Which solvable potential comes closest to a spiked oscillator?

In the continuum in three dimensions, H = −∇² + V(r) (ħ = 1, mass ½), with V(r) = r² + 1/r^(3/2). With n radial nodes, bound the levels (n = 0, ℓ = 0), (n = 0, ℓ = 1), (n = 0, ℓ = 2) and (n = 2, ℓ = 0) by pointwise comparison with solvable potentials. Errors, in brackets, are relative to the kinetic energy.

Bounds are rounded outwards (lower ones down, upper ones up); bounds on U − W may have an extra margin. Errors and the gap come from the printed numbers.

Let U be V plus the centrifugal term. If U − W ≥ c everywhere, min–max puts each level above c plus W's level, and U − W ≤ c puts it below. Each c is proved in interval arithmetic, for rounded parameters. Only some of the forms tried are listed. On each side the last is the best, leaving aside any that barely improves on a simpler one. Errors are measured from the middle of the node count's interval.

For n = 0, ℓ = 0, U = r² + 1/r^(3/2), and a validated node count gives 4.141 < E < 4.142, with a kinetic energy near 1.22.
- The oscillator form, W = s(s − 1)/r² + b²r², has the level b(4n + 2s + 1). With s = 1 and b = 0.855: W = 0.731025r² and U − W ≥ 1.127, tightest at r ≈ 1.3. Adding 0.855·3 ≈ 2.565 gives E ≥ 3.69 (37%).
- The Morse form, W = α²b²(e^(−2α(r − s)) − 2e^(−α(r − s))), has the level −α²(b − n − ½)² if b > n + ½, on the whole line, which only lowers it. With α = 0.75, s = 0.938 and b = 3.72: W = 7.7841[e^(−1.5(r − 0.938)) − 2e^(−0.75(r − 0.938))] and U − W ≥ 9.645, tightest at r ≈ 0.58 and 1.6. Adding −(0.75·3.22)² ≈ −5.832 gives E ≥ 3.81 (27%).
- From below, the search found no gain from moving s away from 1 in the oscillator form.
- Pseudoharmonic, with s = 1.5 and b = 1: W = 0.75/r² + r² and U − W ≤ 0.251, tightest at r ≈ 1.0. Adding 1·4 ≈ 4.000 gives E ≤ 4.26 (9.7%).
The gap is 37%. This is how far the two best curves lie from U:
r | 0.43 | 0.8 | 1.3 | 1.8 | 2.4
probability inside r | 2% | 15% | 52% | 84% | 98%
Morse, below | 0.196 | 0.084 | 0.064 | 0.029 | 0.716
pseudoharmonic, above | 0.761 | 0.025 | 0.020 | 0.068 | 0.112

For n = 0, ℓ = 1, U = r² + 1/r^(3/2) + 2/r², and a validated node count gives 5.6568 < E < 5.6569, with a kinetic energy near 2.28.
- The Coulomb form, W = s(s − 1)/r² − b/r, has the level −b²/(2n + 2s)². With s = 2 and b = 5.43: W = 2/r² − 5.43/r and U − W ≥ 6.414, tightest at r ≈ 1.5. Adding −(5.43/4)² ≈ −1.843 gives E ≥ 4.57 (48%).
- Morse, with α = 0.66, s = 1.31 and b = 4.91: W = 10.50148836[e^(−1.32(r − 1.31)) − 2e^(−0.66(r − 1.31))] and U − W ≥ 13.937, tightest at r ≈ 0.90 and 2.0. Adding −(0.66·4.41)² ≈ −8.472 gives E ≥ 5.46 (8.6%).
- Oscillator, with s = 2 and b = 0.93: W = 2/r² + 0.8649r² and U − W ≥ 0.839, tightest at r ≈ 1.6. Adding 0.93·5 ≈ 4.650 gives E ≥ 5.48 (7.8%).
- Pseudoharmonic, with s = 2.26 and b = 1: W = 2.8476/r² + r² and U − W ≤ 0.1733, tightest at r ≈ 1.3. Adding 1·5.52 ≈ 5.5200 gives E ≤ 5.694 (1.6%).

For n = 0, ℓ = 2, U = r² + 1/r^(3/2) + 6/r², and a validated node count gives 7.4725 < E < 7.4726, with a kinetic energy near 3.33.
- Coulomb, with s = 3 and b = 10.1: W = 6/r² − 10.1/r and U − W ≥ 9.263, tightest at r ≈ 1.8. Adding −(10.1/6)² ≈ −2.834 gives E ≥ 6.42 (32%).
- Morse, with α = 0.55, s = 1.63 and b = 6.92: W = 14.485636[e^(−1.1(r − 1.63)) − 2e^(−0.55(r − 1.63))] and U − W ≥ 19.819, tightest at r ≈ 1.2 and 2.3. Adding −(0.55·6.42)² ≈ −12.468 gives E ≥ 7.35 (3.7%).
- Oscillator, with s = 3 and b = 0.96: W = 6/r² + 0.9216r² and U − W ≥ 0.6648, tightest at r ≈ 1.9. Adding 0.96·7 ≈ 6.7200 gives E ≥ 7.384 (2.7%).
- Pseudoharmonic, with s = 3.19 and b = 1: W = 6.9861/r² + r² and U − W ≤ 0.11, tightest at r ≈ 1.7. Adding 1·7.38 ≈ 7.3800 gives E ≤ 7.490 (0.52%).

For n = 2, ℓ = 0, U = r² + 1/r^(3/2), and a validated node count gives 11.979 < E < 11.980, with a kinetic energy near 5.23.
- Morse, with α = 0.52, s = 1.06 and b = 8.85: W = 21.178404[e^(−1.04(r − 1.06)) − 2e^(−0.52(r − 1.06))] and U − W ≥ 21.719, tightest at r ≈ 0.42 and 2.7. Adding −(0.52·6.35)² ≈ −10.903 gives E ≥ 10.81 (22%).
- Oscillator, with s = 1 and b = 0.982: W = 0.964324r² and U − W ≥ 0.474, tightest at r ≈ 2.4. Adding 0.982·11 ≈ 10.802 gives E ≥ 11.27 (14%).
- Pseudoharmonic, with s = 1.5 and b = 1: W = 0.75/r² + r² and U − W ≤ 0.251, tightest at r ≈ 1.0. Adding 1·12 ≈ 12.000 gives E ≤ 12.26 (5.4%).

By these comparisons, the step from (n = 0, ℓ = 2) up to (n = 2, ℓ = 0) is between 3.7 and 4.9, which proves their order.